Ising model on the compressed body-centred tetragonal lattice, with J₁, J₂, J₄ and h

The infinite compressed body-centred tetragonal lattice consists of the integer points (x, y, z) with all three coordinates even or all odd, with metric R² = 2x² + 2y² + z². Each site has a spin σ = ±1, and H = Σ J σᵢσⱼ − Σ h σᵢ, counting each pair once, with couplings labelled by symmetry class.

class | R² | example | pairs per site
1 | 4 | (0,0,0) to (0,0,2) | 1
2 | 5 | (0,0,0) to (1,1,1) | 4
4 | 12 | (0,0,0) to (2,0,2) | 4

Bound the ground-state energy per site, E₀, for (J₁, J₂, J₄, h) = (3, 1, 1, 13), (−8, 1, 1, 9), (3, 1, −1, 13), (4, −1, −1, 2), (3, 1, 1, 1) and (3, 2, −1, 2).

With spatial averages M = ⟨σ⟩ and C = ⟨σᵢσⱼ⟩, the energy per site is E = J₁C₁ + 4J₂C₂ + 4J₄C₄ − hM. An inequality that holds in every state of a small cluster can be averaged over all the cluster's symmetry images. That makes it a linear constraint on these moments in any configuration, periodic or not. Below, a, b, c, … are the values on a cluster's sites, in order, and brackets give the classes of their pairs. Each step adds a constraint that the last optimum violates, and minimizes E again. The steps were picked from a wider search, with the final certificate known.

For (3, 1, 1, 13), E = −13M + 3C₁ + 4C₂ + 4C₄. Term by term, E ≥ −24 at the moments (M, C₁, C₂, C₄) = (1, −1, −1, −1).
On the pair a (0,0,0), b (2,0,2) [in class 4], L₁ = ⟨(1−a)(1−b)⟩ = 1 − 2M + C₄ ≥ 0. It was −2 at the last optimum; now linear programming gives E ≥ −16 at (1, −1, −1, 1).
On (0,0,0), (1,1,1) [in class 2], L₂ = ⟨(1−a)(1−b)⟩ = 1 − 2M + C₂ ≥ 0. It was −2; now E ≥ −11 at (0, −1, −1, −1).
On the triangle a (0,0,0), b (1,1,1), c (0,0,2) [ac in class 1; ab, bc in 2], ⟨(a+b+c)²⟩ = 3 + 2C₁ + 4C₂ ≥ 1, as the sum is odd, so L₃ = 1 + C₁ + 2C₂ ≥ 0. It was −2; now E ≥ −19/2 at (1/2, −1, 0, 0).
On (0,0,0), (0,0,2) [in class 1], L₄ = ⟨(1−a)(1−b)⟩ = 1 − 2M + C₁ ≥ 0. It was −1; now E ≥ −8 at (1/3, −1/3, −1/3, −1/3).
The certificate is E + 8 = 4L₁ + L₂ + (3/2)L₃ + (3/2)L₄, in which no term is negative. From above, a search of periodic cells suggests σ = −1 only where z ≡ 0 mod 3 (3-site cell). Per cell 2 of 3, 8 of 12 and 8 of 12 pairs are antiparallel, which matches the optimum, so E₀ = −8.
Relative to the ordering energy (a uniformly random configuration’s energy minus this one’s), 8, the gap went 200%, 100%, 38%, 19%, 0, and dropping one constraint reopens it to 33% (L₁), 25% (L₂), 38% (L₃) or 19% (L₄). For general couplings the multipliers are 4J₄ on L₁, (4J₂ + h − 2J₁ − 8J₄)/3 on L₂, (2J₁ + 8J₂ + 8J₄ − h)/6 on L₃ and (4J₁ − 8J₂ − 8J₄ + h)/6 on L₄. Varying h alone, the proof holds for 10 ≤ h ≤ 22. Below 10 the structure is beaten by σ = −1 only where z ≡ 0, 1 mod 4 (4-site cell), with moments (0, −1, 0, −1). Above 22 it is beaten by σ = +1 everywhere, with moments (1, 1, 1, 1).

For (−8, 1, 1, 9), E = −9M − 8C₁ + 4C₂ + 4C₄. With L₁ to L₄, E ≥ −16 at (0, 1, −1, −1).
On (0,0,0), (1,1,1), (2,0,2) [ab, bc in 2; ac in 4], (a+b+c)² ≥ 1 gives L₅ = 1 + 2C₂ + C₄ ≥ 0. It was −2; now E ≥ −41/3 at (1/3, 1, −1/3, −1/3).
On a (0,0,0), b (2,0,0), c (1,−1,1), d (1,1,1), e (0,0,2) [ae in 1; ac, ad, bc, bd, ce, de in 2; ab, cd in a further class 3, with R² = 8; be in 4], ⟨(b+c+d+2e−a−1)²⟩ = 9 − 8M − 4C₁ + 8C₂ + 4C₄ ≥ 1, so L₆ = 2 − 2M − C₁ + 2C₂ + C₄ ≥ 0. It was −2/3; now E ≥ −25/2 at (1/2, 1, 0, 0).
The certificate is E + 25/2 = (9/4)L₁ + (1/2)L₂ + (7/4)L₆ + (25/4)(1 − C₁). Take σ = −1 only at (0,0,0), with periods (0,0,2), (2,2,0), (2,−2,0) (4-site cell). Per cell 0 of 4, 8 of 16 and 8 of 16 pairs are antiparallel, which matches the optimum, so E₀ = −25/2.
Relative to the ordering energy, 25/2, the gap went 28%, 9.3%, 0, and dropping one constraint reopens it to 36% (L₁), 4.0% (L₂) or 9.3% (L₆). The simpler choice of σ = −1 only where x − y ≡ 0 mod 4 (2-site cell) has moments (0, 1, 0, −1), so the certificate's nonzero term is L₂ = 1, and it lies (1/2)·1 = 1/2 above the lower bound.

For (3, 1, −1, 13), E = −13M + 3C₁ + 4C₂ − 4C₄. With L₁ to L₆, E ≥ −32/3 at (1/3, −1/3, −1/3, 1).
On the sites of L₆, ⟨(a−b+c+d+2e−1)²⟩ = 9 − 8M + 4C₁ + 8C₂ − 4C₄ ≥ 1, so L₇ = 2 − 2M + C₁ + 2C₂ − C₄ ≥ 0. It was −2/3; now E ≥ −21/2 at (1/2, 0, 0, 1).
The certificate is E + 21/2 = (7/2)L₂ + (11/4)L₄ + (1/4)L₇ + (15/4)(1 − C₄). Take σ = −1 only where x + y + z ≡ 0 mod 4 (4-site cell). Per cell 2 of 4, 8 of 16 and 0 of 16 pairs are antiparallel, which matches the optimum, so E₀ = −21/2.
Relative to the ordering energy, 21/2, the gap went 1.6%, 0, and dropping one constraint reopens it to 33% (L₂), 52% (L₄) or 1.6% (L₇). For general couplings the multipliers are (h − 2J₁)/2 on L₂, (2J₁ − 8J₂ + h)/4 on L₄, (2J₁ + 8J₂ − h)/4 on L₇ and (h − 2J₁ − 8J₂ − 16J₄)/4 on (1 − C₄). Varying J₂ alone, the proof holds for 7/8 ≤ J₂ ≤ 19/8. Below 7/8 the structure is beaten by σ = +1 everywhere, with moments (1, 1, 1, 1). Above 19/8 it is beaten by σ = −1 only where x ≡ 0 mod 2 (2-site cell), with moments (0, 1, −1, 1).

For (4, −1, −1, 2), E = −2M + 4C₁ − 4C₂ − 4C₄. With L₁ to L₇, E ≥ −12 at (0, −1, 1, 1).
On the sites of L₃, (a−b+c)² ≥ 1 gives L₈ = 1 + C₁ − 2C₂ ≥ 0. It was −2; now E ≥ −8 at (0, −1, 0, 1).
The certificate is E + 8 = L₄ + 2L₈ + (1 + C₁) + 4(1 − C₄). Take σ = −1 only where x + y + z ≡ 0, 1 mod 4 (4-site cell). Per cell 4 of 4, 8 of 16 and 0 of 16 pairs are antiparallel, which matches the optimum, so E₀ = −8.
Relative to the ordering energy, 8, the gap went 50%, 0, and dropping one constraint reopens it to 50% (L₈). Dropping just L₄ costs nothing. As C₂ = −(1/2)L₈ + (1/2)(1 + C₁), any configuration within ε of E₀ has −(1/4)ε ≤ C₂ ≤ (1/2)ε.

For (3, 1, 1, 1), E = −M + 3C₁ + 4C₂ + 4C₄. With L₁ to L₈, E ≥ −7 at (0, −1, 0, −1).
The certificate is E + 7 = (1/2)L₁ + 2L₃ + (1 + C₁) + (7/2)(1 + C₄). Take σ = −1 only where z ≡ 0, 1 mod 4 (4-site cell). Per cell 4 of 4, 8 of 16 and 16 of 16 pairs are antiparallel, which matches the optimum, so E₀ = −7.
As C₂ = (1/2)L₃ − (1/2)(1 + C₁), any configuration within ε of E₀ has −(1/2)ε ≤ C₂ ≤ (1/4)ε.

For (3, 2, −1, 2), E = −2M + 3C₁ + 8C₂ − 4C₄. With L₁ to L₈, E ≥ −9 at (0, 1, −1, 1).
The certificate is E + 9 = L₂ + 3L₃ + (1 + C₂) + 4(1 − C₄). Take σ = −1 only where x ≡ 0 mod 2 (2-site cell). Per cell 0 of 2, 8 of 8 and 0 of 8 pairs are antiparallel, which matches the optimum, so E₀ = −9.
Relative to the ordering energy, 9, dropping one constraint reopens the gap to 44% (L₃). Dropping just L₂ costs nothing. The simpler choice of σ = +1 everywhere has moments (1, 1, 1, 1), so the certificate's nonzero terms are L₃ = 4 and 1 + C₂ = 2, and it lies 3·4 + 2 = 14 above the lower bound.

The searches whose results were kept took 0.6 s.